Local energies for Rydberg atoms with blockade on a pentagonal bipyramid

The bonds ⟨ij⟩ are 1–2, 1–5, 1–6, 1–7, 2–3, 2–6, 2–7, 3–4, 3–6, 3–7, 4–5, 4–6, 4–7, 5–6, 5–7. Each atom is 0 or 1 (excited, at energy δ), and bonded atoms are never both excited. Each allowed flip has amplitude −g. Enclose the lowest eigenvalue E₀ for
  (a) g = 1; δ = 2
  (b) g = 1; δ = −1 on sites 6, 7 and −6 elsewhere
  (c) g = 1; δ = 1

Bounds are rounded outwards (lower ones down, upper ones up). Percentages come from the rounded numbers as printed.

(a) No off-diagonal element is positive, so by Perron–Frobenius some ground state is nonnegative and has every symmetry. Up to the site permutations (1 2 3 4 5), (6 7) and (1 2)(3 5), the amplitudes (with their weights) are ψ₁ on 0000000 (1), ψ₂ on 1000000 (5), ψ₃ on 0000010 (2), ψ₄ on 1010000 (5), ψ₅ on 0000011 (1). The weight w counts the configurations that share an amplitude. H is symmetric for the squared norm Σ wψ², and ⟨H⟩ = Σ wψ(Hψ)/Σ wψ². On the amplitudes, H acts as
  (Hψ)₁ = −5ψ₂ − 2ψ₃
  (Hψ)₂ = −ψ₁ + 2ψ₂ − 2ψ₄
  (Hψ)₃ = −ψ₁ + 2ψ₃ − ψ₅
  (Hψ)₄ = −2ψ₂ + 4ψ₄
  (Hψ)₅ = −2ψ₃ + 4ψ₅
The row sums are −7, −1, 0, 2, 2, so E₀ ≥ −7 (Gershgorin).

For any positive ψ, the lowest level is a weighted average of the entry-by-entry ratios Hψ/ψ, as the overlap of ψ with that nonnegative ground state shows. So the least ratio is a lower bound (Barta), while ⟨H⟩ is an upper bound. ψ = (6, 2, 2, 1, 1) gives Hψ = (−14, −4, −3, 0, 0), with ratios of about −2.33, −2, −1.5, 0, 0. The least gives E₀ ≥ −7/3 ≥ −2.3334, and ⟨H⟩ = (−84 − 40 − 12)/(36 + 20 + 8 + 5 + 1) = −68/35 ≤ −1.9428.

ψ = (10, 3, 3, 1, 1) gives Hψ = (−21, −6, −5, −2, −2), with ratios of about −2.1, −2, −1.67, −2, −2. The least gives E₀ ≥ −21/10 = −2.1, and ⟨H⟩ = (−210 − 90 − 30 − 10 − 2)/(100 + 45 + 18 + 5 + 1) = −342/169 ≤ −2.0236.

ψ = (77, 23, 21, 8, 7) gives Hψ = (−157, −47, −42, −14, −14), with ratios of about −2.04, −2.04, −2, −1.75, −2. The least gives E₀ ≥ −47/23 ≥ −2.0435, and ⟨H⟩ = (−12089 − 5405 − 1764 − 560 − 98)/(5929 + 2645 + 882 + 320 + 49) ≤ −2.0270.

Hence −2.0435 ≤ E₀ ≤ −2.0270, a gap of 0.81% of the trial energy's depth below the best unsymmetrized configuration (at 0). Numerically (uncertified) E₀ ≈ −2.0275, so the lower bound has 97% of the slack.

(b) Now
  (Hψ)₁ = −5ψ₂ − 2ψ₃
  (Hψ)₂ = −ψ₁ − 6ψ₂ − 2ψ₄
  (Hψ)₃ = −ψ₁ − ψ₃ − ψ₅
  (Hψ)₄ = −2ψ₂ − 12ψ₄
  (Hψ)₅ = −2ψ₃ − 2ψ₅
The row sums are −7, −9, −3, −14, −4, so E₀ ≥ −14.

ψ = (1, 2, 1, 6, 1) gives Hψ = (−12, −25, −3, −76, −4), with ratios of about −12, −12.5, −3, −12.67, −4. The least gives E₀ ≥ −38/3 ≥ −12.6667, and ⟨H⟩ = (−12 − 250 − 6 − 2280 − 4)/(1 + 20 + 2 + 180 + 1) = −638/51 ≤ −12.5098.

ψ = (11, 27, 2, 84, 1) gives Hψ = (−139, −341, −14, −1062, −6), with ratios of about −12.64, −12.63, −7, −12.64, −6. The least gives E₀ ≥ −177/14 ≥ −12.6429, and ⟨H⟩ = (−1529 − 46035 − 56 − 446040 − 6)/(121 + 3645 + 8 + 35280 + 1) ≤ −12.6402.

Hence −12.6429 ≤ E₀ ≤ −12.6402, a gap of 0.42% of the trial energy's depth below the best unsymmetrized configuration (at −12). Numerically E₀ ≈ −12.64103, so the lower bound has 69% of the slack.

(c) Now
  (Hψ)₁ = −5ψ₂ − 2ψ₃
  (Hψ)₂ = −ψ₁ + ψ₂ − 2ψ₄
  (Hψ)₃ = −ψ₁ + ψ₃ − ψ₅
  (Hψ)₄ = −2ψ₂ + 2ψ₄
  (Hψ)₅ = −2ψ₃ + 2ψ₅
The row sums are −7, −2, −1, 0, 0, so E₀ ≥ −7.

ψ = (5, 2, 2, 1, 1) gives Hψ = (−14, −5, −4, −2, −2), with ratios −2.8, −2.5, −2, −2, −2. The least gives E₀ ≥ −14/5 = −2.8, and ⟨H⟩ = (−70 − 50 − 16 − 10 − 2)/(25 + 20 + 8 + 5 + 1) = −148/59 ≤ −2.5084.

ψ = (15, 6, 5, 3, 3) gives Hψ = (−40, −15, −13, −6, −4), with ratios of about −2.67, −2.5, −2.6, −2, −1.33. The least gives E₀ ≥ −8/3 ≥ −2.6667, and ⟨H⟩ = (−600 − 450 − 130 − 90 − 12)/(225 + 180 + 50 + 45 + 9) = −1282/509 ≤ −2.5186.

ψ = (82, 31, 27, 14, 12) gives Hψ = (−209, −79, −67, −34, −30), with ratios of about −2.55, −2.55, −2.48, −2.43, −2.5. The least gives E₀ ≥ −209/82 ≥ −2.5488, and ⟨H⟩ = (−17138 − 12245 − 3618 − 2380 − 360)/(6724 + 4805 + 1458 + 980 + 144) = −347/137 ≤ −2.5328.

Hence −2.5488 ≤ E₀ ≤ −2.5328, a gap of 0.63% of the trial energy's depth below the best unsymmetrized configuration (at 0). Numerically E₀ ≈ −2.5331, so the lower bound has 98% of the slack.